The ground-state spin of spins 1/2 and 1 on a polyhedron of 6 triangles, 2 quadrilaterals and 2 pentagons

Sites 1, 3, 4, 6, 7, 10 have spin s = 1; sites 2, 5, 8, 9 have spin s = 1/2. H = Σ J Sᵢ·Sⱼ over 18 bonds:
J = 2 on 1–5, 2–8, 2–9, 3–4, 4–6, 5–7, 6–10, 8–9
J = 1 on 1–4, 6–7
J = −1 on 1–2, 2–3, 3–9, 4–5, 5–6, 7–8, 8–10, 9–10
Without diagonalizing, which total spin from 0 to 8 has the least energy E(S)? M is the total Sᶻ.

Bounds are rounded outwards (lower ones down, upper ones up). Differences and the percentage come from the printed bounds.

Lieb–Mattis fails on the loop 2–3–9–2, with its 1 antiferromagnetic bond. A best collinear state turns 4, 7, 8, 10 down and frustrates 1–5, 2–9, 4–5, 9–10, for an energy −15.5 + 2×2.5 = −10.5 and |M| = 1. Others tie with it at |M| = 0.

S(A) sums the spins on the sites A, and a ⊗ b → c gives the sizes of two spins and of their sum. In a coupled state Sᵢ acts as gᵢS(A) (projection theorem), with g = 1 at first. Joining A to B adds the energy K times the product S(A)·S(B), where K = Σ J gᵢgⱼ over the bonds between them:
  Align S(3,6) to 2: g = 1/2.
  Align S(7,8) to 3/2: g = 1/3 for s = 1/2 and 2/3 for s = 1, inner bonds −1×0.5 = −0.5.
  S(7,8) with S₉, 3/2 ⊗ 1/2 → 1: product (2 − 3.75 − 0.75)/2 = −1.25, K = 2×(1/3) = 2/3, energy −5/6; g scales by (3.75 − 1.25)/2 = 5/4 and −1/4.
  S(7,8,9) with S₁₀, 1 ⊗ 1 → 2: product (6 − 2 − 2)/2 = 1, K = −1×(5/12) − 1×(−1/4) = −1/6, energy −1/6; g scales by 1/2 and 1/2.
  S₁ with S₅, 1 ⊗ 1/2 → 1/2: product (0.75 − 2 − 0.75)/2 = −1, K = 2, energy −2; g scales by (2 − 1)/0.75 = 4/3 and −1/3.
  S(1,5) with S(3,6), 1/2 ⊗ 2 → 5/2: product (8.75 − 0.75 − 6)/2 = 1, K = −1×(−1/3)×(1/2) = 1/6, energy 1/6; g scales by (0.75 + 1)/8.75 = 1/5 and 4/5.
  S(1,3,5,6) with S₄, 5/2 ⊗ 1 → 3/2: product (3.75 − 8.75 − 2)/2 = −3.5, K = 1×(4/15) + 2×2×(2/5) − 1×(−1/15) = 29/15, energy −203/30; g scales by (8.75 − 3.5)/3.75 = 7/5 and −2/5.
  S(1,3,4,5,6) with S₂, 3/2 ⊗ 1/2 → 2: product (6 − 3.75 − 0.75)/2 = 0.75, K = −1×(28/75) − 1×(14/25) = −14/15, energy −0.7; g scales by (3.75 + 0.75)/6 = 3/4 and 1/4.
  S(1…6) with S(7,8,9,10), 2 ⊗ 2 → 0: product (0 − 6 − 6)/2 = −6, K = 2×(5/24)×(1/4) + 2×(−1/8)×(1/4) − 1×(−1/8)×(21/50) + 2×(−7/100)×(5/12) + 1×(5/12)×(21/50) + 2×(21/50)×(1/2) = 757/1200, energy −3.785.
So min E ≤ −0.5 − 5/6 − 1/6 − 2 + 1/6 − 203/30 − 0.7 − 3.785 = −14.585, with S = 0. A matrix-product state certifies E(1) ≤ −15.855. Any sector with a lower bound above that is out.

Split H − 4M into solvable pieces, whose minima add up to a lower bound. M′ is a piece's own M:
  −S₁·S₂ is least at 1 ⊗ 1/2 → 3/2: −1/2; likewise S₇·S₈
  (4/3) S₁·S₅ − 2M′ is least at 1 ⊗ 1/2 → 1/2: (4/3)×(−1) − 2×(1/2) = −7/3; likewise S₅·S₇
  −S₂·S₃ is least at 1/2 ⊗ 1 → 3/2: −1/2; likewise S₈·S₁₀
  −S₃·S₉ is least at 1 ⊗ 1/2 → 3/2: −1/2; likewise S₉·S₁₀
  −S₄·S₅ is least at 1 ⊗ 1/2 → 3/2: −1/2; likewise S₅·S₆
  S₄·S(1,3) − 2M′ is least at 1 ⊗ 2 → 1: −3 − 2×1 = −5; likewise S₆·S(7,10)
  S₄·S(3,6) − M′ is least at 1 ⊗ 2 → 1: −3 − 1×1 = −4; likewise S₆·S(4,10)
  (2/3) S₅·S(1,7) is least at 1/2 ⊗ 2 → 3/2: (2/3)×(−3/2) = −1
  S(2,8,9)² − 3M′ is least at spin 1/2: 3/4 − 3×(1/2) = −3/4
Bonds in several pieces get their full J: 4/3 + 2/3 = 2 on 1–5; 2×1 = 2 on 3–4, 4–6 (and bonds equivalent by symmetry). The pieces' fields total 2×2 = 4 on 1, 5, 7; 3 on 2, 8, 9; 2 + 1 = 3 on 3, 10; 2 + 2×1 = 4 on 4, 6. The field missing on single spins costs at most 3×1×(1/2) + 2×1×1 = 7/2. Subtract the squares' s(s+1) terms, 9/4. The sum is −2×1/2 − 2×7/3 − 2×1/2 − 2×1/2 − 2×1/2 − 2×5 − 2×4 − 1 − 3/4 − 7/2 − 9/4 = −205/6, so at M = S, E(S) ≥ −205/6 + 4S. That reaches −15.855 at S ≈ 4.58, and excludes S ≥ 5.

A moment bound minimizes ⟨H⟩ requiring only ⟨O†O⟩ ≥ 0 for spin polynomials O of a given degree (at degree 3, scalars and vectors on connected sites), and that S² acts as S(S+1) in the moments used. Optimality adds two facts about a sector's lowest state: ⟨[H, Sᵢ·Sⱼ×Sₖ]⟩ = 0, and ⟨[O, [H, O]]⟩ ≥ 0 for O = Σ c Sᵢ·Sⱼ. Certified bounds on E(S) (costs are for S = 1), with a dash where one wasn't run:
S | multiplets | degree 1 (25 moments, <0.1 s) ≥ | degree 2 (468, 0.5 s) ≥ | + optimality (468, 1 s) ≥ | + degree 3 (2708, 10 s) ≥ | trial ≤
0 | 178 | −25.468 | −16.023 | −15.957 | −15.759 | −15.734
1 | 450 | −25.576 | −16.331 | −16.239 | −15.954 | −15.855
2 | 530 | −25.474 | −16.278 | −16.190 | −15.867 | −15.777
3 | 435 | −25.039 | −15.273 | – | – | –
4 | 267 | −23.831 | −13.222 | – | – | –
The spins not listed are already excluded.

Degree 1 removes none; degree 2 removes S = 3 and 4; optimality removes none; degree 3 removes S = 0. E(1) is enclosed to 0.099 (0.62% of 15.855). The bounds don't decide between S = 1 and 2. The trial energy for S = 2 is 0.078 above that for 1, and E(2) is enclosed to 0.09.

Uncertified mean ⟨Sᶻᵢ⟩ at M = S = 1 in the last relaxation (trial state in brackets): 0.49 (0.54) on {1,7}, 0.12 (0.20) on {2,8}, 0.12 (0.10) on {3,10}, −0.12 (−0.11) on {4,6}, −0.21 (−0.23) on {5}, −0.02 (−0.22) on {9}. Over all sites they add up to M, apart from rounding.